Delsarte–Yudin and Cohn–Woo three-point bounds for 29 particles on the sphere S⁸ with the long-range repulsion −√r

N = 29 classical particles lie on the unit sphere in ℝ⁹, and r is the chord between two. The energy E sums −√r over all 406 pairs, and E₀ is its minimum.

Bounds are rounded outwards (lower ones down, upper ones up). The percentages that pairs and triples leave or close come from the printed bounds, and shares of the slack are rounded so that they add up.

With t = x·y = 1 − r²/2, a pair has f(t) = −(2 − 2t)^(1/4). The zonal polynomials of S⁸ are P₁ = t, P₂ = (9t² − 1)/8, P₃ = (11t³ − 3t)/8, P₄ = (143t⁴ − 66t² + 3)/80, … By the addition theorem, each structure factor S_k = 1 + (2/29) Σ_pairs P_k(t) is a sum of squares. For h = Σ c_k P_k,
E = 420.5 c₀ − 14.5 h(1) + Σ_pairs (f − h) + 14.5 Σ_(k≥1) c_k S_k,
so E₀ ≥ 420.5 c₀ − 14.5 h(1) if h ≤ f and c₁, c₂, … ≥ 0.

Where should h touch f? The uniform moments are ⟨t^j⟩ = 0, 1/9, 0, 1/33, … If S₁ to S_m vanished, a particle's 28 partners would have Σ t^j = 29⟨t^j⟩ − 1 = −1, 20/9, −1, −4/33, … up to j = m. Rule m, the Gauss or Radau quadrature for these sums, puts w partners at each root t of a polynomial. As f's derivatives are nonnegative, its Hermite interpolant there is an h ≤ f. Each has c_k ≥ 0, and proves E₀ ≥ 14.5 Σ w f. The last column is the rule's own 1 + Σ w P_(m+1)(t), which no real configuration can make negative. All entries are calculated from the unrounded t and w.
m | polynomial | t (w) | f(t) | lower bound | S_(m+1)
1 | 28t + 1 | −1/28 (28) | −1.200 | −487.08 | −2.5
2 | (t + 1)(243t − 11) | −1 (2.17), 0.045 (25.83) | −1.414, −1.176 | −484.768 | −1.6
3 | 171t² + 72t − 11 | −0.540 (6.58), 0.119 (21.42) | −1.325, −1.152 | −484.2170 | 1.2
At m = 4, the rule has a root outside (−1, 1). Rule 3 has S₅ = 1.7, S₆ = 0.76, S₇ = 0.71, S₈ = 1.1, S₉ = 1.1, and nothing negative up to k = 16, so by duality those degrees add nothing.

For an explicit h of degree 3, round the nodes to −0.5, −0.5, 0.1, 0.1 (doubled where h is tangent). Calculated unrounded and shown to 6 decimals, f's divided differences are
order 0: −1.316074, −1.316074, −1.158292, −1.158292
order 1: 0.219346, 0.26297, 0.321748
order 2: 0.072707, 0.097964
order 3: 0.042095
h = −1.316074 + 0.219346(t + 0.5) + 0.072707(t + 0.5)² + 0.042095(t + 0.5)²(t − 0.1)
= −1.189277 + 0.298367t + 0.110592t² + 0.042095t³
= −1.176989 + 0.309847 P₁ + 0.098304 P₂ + 0.030614 P₃.
Here f − h = (t + 0.5)²(t − 0.1)² f⁽⁴⁾(ξ)/24 ≥ 0, h(1) = −0.738224 and E₀ ≥ −484.220.

Could real particles follow rule 3? Call its shells A, B. The polynomials ℓ_a = Σ ℓ_ak P_k that are 1 on shell a and 0 on the others are 0.1807 − 1.5169 P₁, 0.8193 + 1.5169 P₁. Sums of their products would be uniform averages, so a pair in shell c, at t, would carry 29 Σ ℓ_ak ℓ_bk P_k(t)/n_k − ℓ_a(1)δ_bc − ℓ_b(1)δ_ac triangles with the other sides a and b, where n_k = 1, 9 counts harmonics. The table uses the unrounded t and ℓ.
ab on c | Gram determinant | count
AA on A | −0.19 | −0.386
AB on A | 0.472 | 5.961
BB on A | 0.665 | 15.464
AA on B | 0.472 | 1.829
AB on B | 0.665 | 4.746
BB on B | 0.961 | 15.679
The count is negative for AA on A. About one particle, each of its B partners would see others at azimuthal cosines −0.562 (×4.746), 0.106 (×15.679), so (from the unrounded values) their structure factors on S⁷ would start 0, 0, 0.25, 1.28, 1.62, 0.71.

For three distinct particles x, y, z let u = x·y, v = x·z, p = y·z − uv and q = (1 − u²)(1 − v²). The zonal polynomials of the azimuths about x become Q₀ = 1, Q₁ = p, Q₂ = (8p² − q)/7, Q₃ = (10p³ − 3pq)/7, Q₄ = (40p⁴ − 20p²q + q²)/21, Q₅ = (56p⁵ − 40p³q + 5pq²)/21, … Averaged over triples, M_k[i, j] = 27⟨u^i v^j Q_k⟩ + ⟨u^(i+j) (1 − u²)^k⟩ is positive semidefinite, by the same addition theorem, and the Gram determinant requires q ≥ p². A semidefinite program adds this up to total degree D, and interval arithmetic verifies its bound.
D | moments | nearest shells t (w) with w > 0.06, uncertified | lower bound | seconds
6 | 22 | −1 (0.1), −0.54 (6.4), −0.04 (1.7), 0.13 (19.9) | −484.2087 | 0.2
8 | 40 | −0.6 (4.9), −0.15 (3.8), 0.11 (17), 0.27 (2.4) | −484.1782 | 0.2
10 | 66 | −0.61 (4.3), −0.47 (0.9), 0.004 (12.5), 0.2 (10.2) | −484.1763 | 1.6
12 | 101 | −0.63 (2.6), −0.55 (2.5), −0.08 (3.7), 0.05 (10.4), 0.21 (8.8) | −484.1750 | 3.5
14 | 146 | −0.61 (4.5), −0.35 (1), 0.01 (12.1), 0.19 (10.3) | −484.1745 | 2.7
16 | 203 | −0.61 (4.5), −0.38 (0.8), −0.06 (3.6), 0.04 (9.8), 0.2 (9.3) | −484.1738 | 11
At D = 14 and 16 the partners aren't all resolved into sharp shells. Each t is a group's mean, and the rms spread about the means is 0.03 and 0.02.

The best of 1000 numerical descents has, numerically, 10 kinds of site, with t from −0.745 to 0.277. Its verified energy gives −484.1738 ≤ E₀ ≤ −484.1491. Random positions average −477.039, so the correlation energy (the amount that the upper bound saves) is 7.110. Pairs alone leave 0.95% of the correlation energy. Triples close 12.2% of that at D = 6, 57.1% at D = 8, 59.9% at D = 10, 61.9% at D = 12, 62.6% at D = 14 and 63.6% at D = 16, leaving 0.35%.

At D = 8 the gain over pairs (uncertified) falls to 65% without M₀, 22% without M₁ and 50% without M₂. It stays above 95% without any one of q ≥ p², M₃ and M₄. At D = 16, S₁ to S₅ are 0, 0.00027, 0.00071, 1.4, 1.5 in the relaxed optimum (where 0 means under 10⁻⁴) and 8.1×10⁻¹⁰, 0.0039, 0.022, 1.4, 1.4 in the trial. On the trial, the certificate's slack comes from penalized triangles (46%), M₂ (28%), M₃ (16%), M₁ (7%) and smaller terms (3%). No pair's slack can exceed the gap, so interval bounds on it show that a ground state has every r ≥ 0.18.